A Landau-level droplet of six bosons at L = 21 with Gaussian repulsion: bounds from smaller clusters

Six bosons in the plane are restricted to one Landau level, with orbitals of angular momentum 0, 1, 2, … and total angular momentum L = 21, which leaves 331 states. A pair of relative angular momentum m (even) has the energy V_m = (9/10)^m, as for a Gaussian potential in the lowest level. Bound the least interaction energy E.

Bounds are rounded outwards (lower ones down, upper ones up), the certificate's constant down, and the first term of each S(x) up. Gaps come from the printed numbers.

The energy is Σ V_m n_m, where n_m ≥ 0 is the mean number of pairs with that m, so conditions on the n_m bound it from below. The m of the 15 pairs sum to 6/2 times the part of L that isn't in the centre of mass, so Σ m n_m ≤ 6·21/2 = 63, a mean m ≤ 21/5. The optimum, on the convex hull of V_m, is n₄ = 13.5 and n₆ = 1.5, with V₄ = 0.6561 and V₆ ≈ 0.5314, so E ≥ 13.5·0.6561 + 1.5·0.5314 → 9.654.

The guiding-centre structure factor at wave number √x is a mean square. Averaged over directions, that says S(x) = 3 exp(x/2) + Σ n_m L_m(x) ≥ 0, with Laguerre's L_m. With the first term rounded up, that optimum has S(0.8) ≈ 4.48 + 13.5·(−0.604) + 1.5·(−0.467) ≈ −4.4. Imposing it at 19 points up to x = 5 gives 9.888, at n₀ ≈ 2.47, n₄ ≈ 6.09 and n₆ ≈ 6.44 (rounded afterwards). The rounded certificate is V_m ≥ 0.94047 − 0.063 m + 0.059 L_m(0.7) for m = 0, 2, …, 20, so E ≥ 15·0.94047 − 0.063·63 − 0.059·4.26 ≥ 9.886. The unrounded certificate, which isn't printed, proves the stronger 9.888.

Clusters give another bound. Let e_k(M) be the least energy of k particles with angular momentum M. Any k of the six have the same energy per pair as the whole, and a mean internal M ≤ 21(k − 1)/5, so the lower convex hull of e_k over all M ≤ 21 bounds that energy. Only M near the mean are listed, but the hull also takes in the others, bounded by diagonalization or by the hull for k − 1.
k = 3, mean M ≤ 42/5: for M = 4 to 13, e₃ ≥ 2.4706, 2.3484, 2.2052, 2.1562, 2.0283, 1.8906, 1.8745, 1.7533, 1.6209, 1.6209. The hull rests on M = 6 and 9, so E ≥ (15/3)·[(1/5)·2.2052 + (4/5)·1.8906] ≥ 9.767.
k = 4, mean M ≤ 63/5: for M = 8 to 17, e₄ ≥ 4.5919, 4.4695, 4.3241, 4.1853, 4.032, 3.9438, 3.8177, 3.6907, 3.5473, 3.4957. The hull rests on M = 12 and 16, so E ≥ (15/6)·[(17/20)·4.032 + (3/20)·3.5473] ≥ 9.898.
k = 5, mean M ≤ 84/5: for M = 12 to 21, e₅ ≥ 7.4591, 7.2719, 7.1158, 6.927, 6.7989, 6.6396, 6.4777, 6.3434, 6.1737, 6.0703. The hull rests on M = 15 and 20, so E ≥ (15/10)·[(16/25)·6.927 + (9/25)·6.1737] ≥ 9.983.

From above, the best single configuration, in the orbitals 1¹ 4⁵ (exponents are occupations), has n₀, n₂, …, n₁₄ ≈ 4.30, 2.19, 4.22, 1.56, 2.73, 0, 0, 0 and, from all its unrounded n_m, E ≤ 10.845. Diagonalization gives 2.55, 2.00, 4.41, 3.77, 1.96, 0.30, 0.01, 7×10⁻⁵ and E ≤ 10.022.
bound | largest matrix | E ≥ | gap/10.022 | time
pairs | 1 | 9.654 | 3.7% | –
pairs and S(x) | 1 | 9.888 | 1.3% | 3 ms
k = 3 | 21 | 9.767 | 2.5% | 10 ms
k = 4 | 120 | 9.898 | 1.2% | 30 ms
k = 5 | 221 | 9.983 | 0.39% | 40 ms

For L = 18 to 23, the best of these methods, rerun at each L, put E in [10.545, 10.571], [10.345, 10.438], [10.164, 10.234], [9.983, 10.022], [9.802, 9.852], [9.622, 9.695]. So it falls strictly on reaching L = 19, 20, 21, 22 and 23, where the lowest state can't be a centre-of-mass excitation.